Where are the electrons of No³⁺?

The nobelium ion No³⁺ has 99 electrons and a fixed nucleus, with H = Σᵢ(−½∇ᵢ² − 102/rᵢ) + W (continuum, nonrelativistic, atomic units), where W sums 1/rᵢⱼ over 4851 pairs. Let n count the electrons within R of the nucleus. Bound ⟨n⟩ in an exact ground state, of energy E, for R = 0.02, 0.066, 0.17, 0.45 and 2.2 bohr.

Bounds are rounded outwards (lower ones down, upper ones up). The gap and percentages come from the printed numbers.

The Hartree–Fock determinant [Rn] 5f¹³ ²F° gives E ≤ −32787. So for any number t, a lower bound L on H + tn gives, in the ground state, t⟨n⟩ ≥ L − E ≥ L + 32787. Smearing the 99 electrons to Gaussians of width s lowers their repulsion, and their difference from a screening charge (charges q shaped like exp(−r²/a²)) has a positive Coulomb energy. Dropping that square gives Onsager's inequality W ≥ Σᵢu(rᵢ) − D, with u(r) = maxₛ[Σq erf(r/√(a² + s²))/r − 1/(√(2π)s)] and D = ΣΣqq′/√(π(a² + a′²)). That leaves independent electrons, whose lowest levels we add up. At t = 0, (q, a) = (3.7, 0.021), (15.2, 0.075), (38.3, 0.23), (40, 0.73) gives D ≤ 12552.45 (the unrounded sum of self-energies near 260, 1229, 2544, 874 and cross terms near 815, 692, 229, 2715, 935, 2259). At a few radii, with one term for each Gaussian and the smeared electron's self-energy last, adding the terms as rounded:

r | best s | u(r) | screened charge 102 − ru
0.01 | 0.011 | 166 + 225 + 188 + 62 − 36 = 605 | 96.0
0.03 | 0.016 | 110 + 213 + 186 + 62 − 25 = 546 | 85.6
0.1 | 0.034 | 37.0 + 138.9 + 175.0 + 61.4 − 11.7 = 400.6 | 61.9
0.3 | 0.081 | 12.3 + 50.7 + 117.2 + 58.2 − 4.9 = 233.5 | 32.0
1 | 0.28 | 3.70 + 15.20 + 38.30 + 37.18 − 1.42 = 92.96 | 9.0
3 | 1.2 | 1.23 + 5.06 + 12.76 + 13.30 − 0.33 = 32.02 | 5.9

Lower bounds on the filled levels of −½∇² − 102/r + u are 1s² −4612.02, 2s² −823.83, 2p⁶ −802.04, 3s² −218.09, 3p⁶ −206.69, 3d¹⁰ −184.76, 4s² −59.68, 4p⁶ −54.11, 4d¹⁰ −43.52, 4f¹⁴ −28.73, 5s² −14.72, 5p⁶ −12.36, 5d¹⁰ −8.10, 6s² −3.51, 5f¹⁴ −2.90, 6p⁵ −2.85, so E ≥ −20735.77 − 12552.45 ≥ −33289. That gap, 502 or 1.5% of the upper bound's size, gets divided by t, so t can't be small, while a large t distorts the atom.

The term tn is a barrier of radius R for t > 0, which bounds the count from below, and a well for t < 0, which bounds it from above. The screening is refitted each time. The table has the best t tried from a round series, and, if that gives information, a smaller and a larger one.

R | t | L | count
0.02 | 1000 | −31319 | ≥ 1.4
0.02 | 2000 | −29541 | ≥ 1.6
0.02 | 5000 | −25597 | ≥ 1.4
0.02 | −1000 | −35470 | ≤ 2.7
0.02 | −2000 | −37906 | ≤ 2.6
0.02 | −5000 | −47532 | ≤ 3.0
0.066 | 200 | −31360 | ≥ 7.1
0.066 | 500 | −28805 | ≥ 7.9
0.066 | 1000 | −25682 | ≥ 7.1
0.066 | −200 | −35411 | ≤ 13.2
0.066 | −500 | −39031 | ≤ 12.5
0.066 | −1000 | −46371 | ≤ 13.6
0.17 | 70 | −31376 | ≥ 20.1
0.17 | 150 | −29389 | ≥ 22.6
0.17 | 300 | −26490 | ≥ 20.9
0.17 | −70 | −35385 | ≤ 37.2
0.17 | −150 | −38067 | ≤ 35.2
0.17 | −300 | −43901 | ≤ 37.1
0.45 | 30 | −31529 | ≥ 41.9
0.45 | 70 | −29500 | ≥ 46.9
0.45 | 150 | −26755 | ≥ 40.2
0.45 | −20 | −34524 | ≤ 86.9
0.45 | −50 | −36517 | ≤ 74.6
0.45 | −100 | −40611 | ≤ 78.3
2.2 | 15 | −31993 | ≥ 52.9
2.2 | 30 | −30873 | ≥ 63.8
2.2 | 70 | −28399 | ≥ 62.6
2.2 | −700 | −102585 | ≤ 99.8 (no information)

For the barrier of height 500 and radius 0.066, (q, a) = (3.1, 0.02), (14.7, 0.087), (37.4, 0.23), (42.1, 0.72) gives D ≤ 11774.22 and, per electron, the lower bounds 1s² −4168.74, 2s² −601.15, 2p⁶ −513.76, 3s² −176.73, 3d¹⁰ −167.19, 3p⁶ −160.49, 4s² −49.65, 4p⁶ −43.90, 4d¹⁰ −38.64, 4f¹⁴ −32.52, 5s² −11.88, 5p⁶ −9.67, 5d¹⁰ −6.80, 5f¹⁴ −3.36, 6s² −2.98, 6p⁵ −2.42, so H + tn ≥ −17029.90 − 11774.22 ≥ −28805. Hence ⟨n⟩ ≥ (−28805 + 32787)/500 ≥ 7.9.

For the well of depth 500 and radius 0.066, (q, a) = (3, 0.018), (16.9, 0.061), (38.1, 0.22), (39.1, 0.73) gives D ≤ 13605.26 and, per electron, the lower bounds 1s² −5045.76, 2p⁶ −1167.33, 2s² −1130.07, 3d¹⁰ −251.88, 3s² −242.41, 3p⁶ −229.13, 4s² −64.61, 4p⁶ −58.89, 4d¹⁰ −57.66, 4f¹⁴ −24.59, 5s² −16.13, 5p⁶ −13.73, 5d¹⁰ −11.46, 6s² −3.82, 6p⁶ −3.11, 5f¹³ −2.45, so H + tn ≥ −25424.85 − 13605.26 ≥ −39031. Hence ⟨n⟩ ≤ (−39031 + 32787)/(−500) ≤ 12.5. Keeping the screening of t = 0 would give only 12.7.

Taking the best rows, and that the count lies between 0 and 99:

R | subshells with ⟨r⟩ < R | determinant's count | certified count | enclosed charge 102 − ⟨n⟩
0.02 | 1s | 2.1 | 1.6 to 2.6 | 99.4 to 100.4
0.066 | 1s 2s 2p | 10.0 | 7.9 to 12.5 | 89.5 to 94.1
0.17 | 1s 2s 2p 3s 3p 3d | 28.2 | 22.6 to 35.2 | 66.8 to 79.4
0.45 | 1s 2s 2p 3s 3p 3d 4s 4p 4d 4f | 59.9 | 46.9 to 74.6 | 27.4 to 55.1
2.2 | 1s 2s 2p 3s 3p 3d 4s 4p 4d 4f 5s 5p 5d 5f 6s 6p | 97.9 | 63.8 to 99.0 | 3.0 to 38.2

The intervals span 48%, 46%, 45%, 46% and 36% of the determinant's counts. On average at most 35.2 electrons lie beyond 2.2 bohr.